A ground-state bootstrap for the XXZ chain with three-spin hopping

Each site n ∈ ℤ has a spin ½, with Pauli matrices Xₙ, Yₙ, Zₙ, and

H = Σₙ [XₙXₙ₊₁ + YₙYₙ₊₁ + 2 (XₙZₙ₊₁Xₙ₊₂ + YₙZₙ₊₁Yₙ₊₂) + 0.25 ZₙZₙ₊₁].

Without a trial state, bound ⟨YₙYₙ₊₁⟩ and the energy per site, e, in every translation-invariant ground state.

Bounds are rounded outwards (lower ones down, upper ones up). Widths and percentages come from the printed bounds.

A ground state is stationary and no local operator A can lower its energy, so ⟨[H, A]⟩ = 0 and ⟨A†[H, A]⟩ ≥ 0. Here

[H, Xₙ] = 2i(−Yₙ₋₁Zₙ + 0.25Zₙ₋₁Yₙ + 0.25YₙZₙ₊₁ − ZₙYₙ₊₁ − 2Yₙ₋₂Zₙ₋₁Zₙ + 2Xₙ₋₁YₙXₙ₊₁ + 2Yₙ₋₁YₙYₙ₊₁ − 2ZₙZₙ₊₁Yₙ₊₂),
[H, Yₙ] = 2i(Xₙ₋₁Zₙ − 0.25Zₙ₋₁Xₙ − 0.25XₙZₙ₊₁ + ZₙXₙ₊₁ + 2Xₙ₋₂Zₙ₋₁Zₙ − 2Xₙ₋₁XₙXₙ₊₁ − 2Yₙ₋₁XₙYₙ₊₁ + 2ZₙZₙ₊₁Xₙ₊₂),
[H, Zₙ] = 2i(−Xₙ₋₁Yₙ + Yₙ₋₁Xₙ + XₙYₙ₊₁ − YₙXₙ₊₁ − 2Xₙ₋₂Zₙ₋₁Yₙ + 2Yₙ₋₂Zₙ₋₁Xₙ + 2XₙZₙ₊₁Yₙ₊₂ − 2YₙZₙ₊₁Xₙ₊₂).

A semidefinite program over locally translation-invariant density matrices on four spins gives only ⟨YₙYₙ₊₁⟩ ≥ −1. Each line adds one equation, or the real part of one inequality, rescaled and with its strings translated to the origin. It was picked for its gain and brevity, from up to 12 violated ones tried at that step. Its value at the previous optimum and the program's new bound follow. Any last steps that gained almost nothing are left out.
- A = X₁ − 2iY₁: ⟨4Z₁ + 16X₁X₂ + 4Y₁Y₂ + 5Z₁Z₂ + 16X₁X₃ + 16Y₁Y₃ + 52X₁Z₂X₃ + 28Y₁Z₂Y₃⟩ ≤ 0 (was 12.00), and now ⟨YₙYₙ₊₁⟩ ≥ −0.983.
- A = X₁Y₂: ⟨8X₁X₂ − 8Y₁Y₂ + X₁X₂Z₃ − 4X₁Z₂X₃ + 4Y₁Z₂Y₃ − Z₁Y₂Y₃ − 8X₁Z₂Z₃X₄ + 8Y₁Z₂Z₃Y₄⟩ = 0 (was 11.57), and now ⟨YₙYₙ₊₁⟩ ≥ −0.944.
- A = X₁ + 2iY₂: ⟨8Z₁ + 8X₁X₂ − 4Y₁Y₂ + 5Z₁Z₂ − X₁X₂Z₃ + 56X₁Z₂X₃ + 32Y₁Z₂Y₃ − Z₁Y₂Y₃ + 8X₁Z₂Z₃X₄ + 8Y₁Z₂Z₃Y₄⟩ ≤ 0 (was 1.72), and now ⟨YₙYₙ₊₁⟩ ≥ −0.942.

Starting afresh from ⟨YₙYₙ₊₁⟩ ≤ 1:
- A = X₁ + X₁Z₂: ⟨Z₁ + 4X₁X₂ + 8Y₁Y₂ + 2Z₁Z₂ + 8Y₁Y₃ + 8X₁Z₂X₃ + 4Y₁Y₂Z₃ + 24Y₁Z₂Y₃ + Z₁Z₂Z₃ + 8Y₁Z₂Y₃Z₄⟩ ≤ 0 (was 16.00), and now ⟨YₙYₙ₊₁⟩ ≤ 0.811.
- A = Y₁X₂: ⟨8X₁X₂ − 8Y₁Y₂ − 4X₁Z₂X₃ − Y₁Y₂Z₃ + 4Y₁Z₂Y₃ + Z₁X₂X₃ − 8X₁Z₂Z₃X₄ + 8Y₁Z₂Z₃Y₄⟩ = 0 (was −11.86), and now ⟨YₙYₙ₊₁⟩ ≤ 0.757.
- A = X₁Z₂ + iZ₁Y₂: ⟨8Z₁ + 24X₁X₂ + 24Y₁Y₂ + 4Z₁Z₂ + 28X₁Z₂X₃ − Y₁Y₂Z₃ + 28Y₁Z₂Y₃ − Z₁X₂X₃ − 8X₁Z₂Z₃X₄ − 8Y₁Z₂Z₃Y₄⟩ ≤ 0 (was 6.80), and now ⟨YₙYₙ₊₁⟩ ≤ 0.752.
- A = X₁ + Z₁X₂: ⟨8Z₁ − 24Y₁Y₂ − 4Z₁Z₂ − 12X₁Z₂X₃ + Y₁Y₂Z₃ − 52Y₁Z₂Y₃ + Z₁X₂X₃ + 8X₁Z₂Z₃X₄ − 8Y₁Z₂Z₃Y₄⟩ ≥ 0 (was −5.50), and now ⟨YₙYₙ₊₁⟩ ≤ 0.725.

Starting afresh from e ≤ 4.001:
- A = Z₁Z₂: ⟨X₁X₂ + Y₁Y₂ + 4X₁Z₂X₃ + 4Y₁Z₂Y₃⟩ ≤ 0 (was 8.00), and now e ≤ 0.574.
- A = Z₁ − Z₂: ⟨3X₁X₂ + 3Y₁Y₂ + 4X₁Z₂X₃ + 4Y₁Z₂Y₃⟩ ≤ 0 (was 2.64), and now e ≤ 0.251.
- A = Y₂ − 2iX₁Z₂: ⟨20X₁X₂ + 14Y₁Y₂ + 5Z₁Z₂ + 8X₁X₃ + 28X₁Z₂X₃ + 52Y₁Z₂Y₃ + 16Z₁Y₂Y₃ + 16X₁Z₃X₄⟩ ≤ −8 (was 5.00), and now e ≤ 0.219.

The state may be averaged over complex conjugation and over the Pauli strings that commute with H, which settles many equations. With the remaining ones that fit the window (for single strings A within it), and the inequalities of all A on k adjacent spins, the bounds are as follows. Widths are those of e, relative to the estimate |e| ≈ 2.71526 from the trial state below.

spins | k | equations | ⟨YₙYₙ₊₁⟩ | e | width / |e| | time
3 | 1 | 0 | −1 to 0.987 | −4.289 to 0.161 | 164% | 0.06 s
4 | 2 | 2 | −0.817 to 0.645 | −4.001 to −0.365 | 134% | 0.07 s
5 | 3 | 10 | −0.727 to 0.403 | −3.130 to −1.257 | 69% | 0.7 s
6 | 3 | 44 | −0.701 to 0.362 | −3.036 to −1.303 | 64% | 5 s

A matrix-product state of bond dimension 32 has ⟨YₙYₙ₊₁⟩ = −0.1742 and proves e ≤ −2.71526. On six spins:

conditions | ⟨YₙYₙ₊₁⟩
equations only | −0.804 to 0.795
equations, k = 1 | −0.804 to 0.691
equations, k = 2 | −0.751 to 0.554
equations, k = 3 | −0.701 to 0.362
e ≤ −2.71526 only | −0.596 to 0.203
equations, k = 3, e ≤ −2.71526 | −0.509 to 0.076

The interval from commutators, of width 1.063, is 1.3 times wider than the one from the trial energy, of width 0.799. On six spins positivity alone gives e ≥ −3.036, and commutators add nothing to these digits. Without a trial state, the best bounds are −0.701 ≤ ⟨YₙYₙ₊₁⟩ ≤ 0.362 and −3.036 ≤ e ≤ −1.303. They come from the first table's row for six spins. The programs' certificates are not printed.